Inner projections for two electrons on a 4-sphere

Two electrons on the surface of a 4-sphere in ℝ⁵ have H = −½(∇₁² + ∇₂²) + V, with V = 5/r along the chord r, for unit radius. For a radius of 5 bohr the energy is E/25 hartree. E is the second level of symmetry ³Pᵉ, whose states are functions of r times x₁y₂ − x₂y₁.

Bounds are rounded outwards (lower ones down, upper ones up). Gaps come from the printed numbers.

Write the state as f(r) times the free state with orbital momenta 1 and 1. On f, H = 4 + K + V, and means ⟨…⟩ have the weight r⁵(4 − r²)² on [0, 2]. Here Krᵏ = ¼k(k + 10) rᵏ − k(k + 4) rᵏ⁻², so Kr = −5/r + (11/4)r and Kr² = −12 + 6r². Its levels are 0, 6, 14, 24, … ⟨Krᵏ⟩ = 0 and ⟨r⟩ = 320/231 give ⟨r⁻¹⟩ = 16/21, ⟨r²⟩ = 2, ⟨r³⟩ = 1280/429, ⟨r⁴⟩ = 32/7 and ⟨r⁵⟩ = 1024/143.

Schwarz's inequality gives V ≥ |g⟩⟨g|/⟨g²/V⟩ for any g. Choosing g = (K − ε)f makes this weaker repulsion solvable: it lifts as many of K's levels above ε as the quadratic form G = ⟨fg⟩ + ⟨g²/V⟩ has negative directions. Try f = 1 − (1/2)r², with Kf = 6 − 3r² and 1/V = r/5:
⟨f²⟩ = ⟨1 − r² + (1/4)r⁴⟩ = 1 − 2 + 8/7 = 1/7
⟨rf²⟩ = ⟨r − r³ + (1/4)r⁵⟩ = 320/231 − 1280/429 + 256/143 = 192/1001.
So G = (192/5005)(ε − 6)² − (1/7)(ε − 6), negative from 6.000 to 9.724. Hence E − 4 ≥ 9.723.

At ε = 10.145, one of two levels must be lifted:
f = 1 + 4.44r − 3.48r²
g = −22.2/r + 31.615 − 32.8338r + 14.4246r²
⟨fg⟩ ≈ −8.0962749
⟨g²/V⟩ ≈ 8.0962500.
G ≈ −0.0000249 < 0, so E − 4 ≥ 10.145. Bazley's projection on 2, 3, 4, 8 and 16 of K's eigenfunctions gives 9.990, 10.143, 10.165, 10.17544 and 10.176047.

Building f from the first n of 1, r, r², …, with Rayleigh–Ritz in the same, encloses E − 4. Gaps are relative to V's shift of this level, about 4.18.
n | lower | upper | gap | time
3 | 10.145 | 10.190 | 1.1% | 10 ms
4 | 10.1760745 | 10.1760798 | 0.00013% | 10 ms
6 | 10.17607885791 | 10.17607885810 | 4.5×10⁻⁹% | 20 ms
So 14.17607885791 ≤ E ≤ 14.17607885810.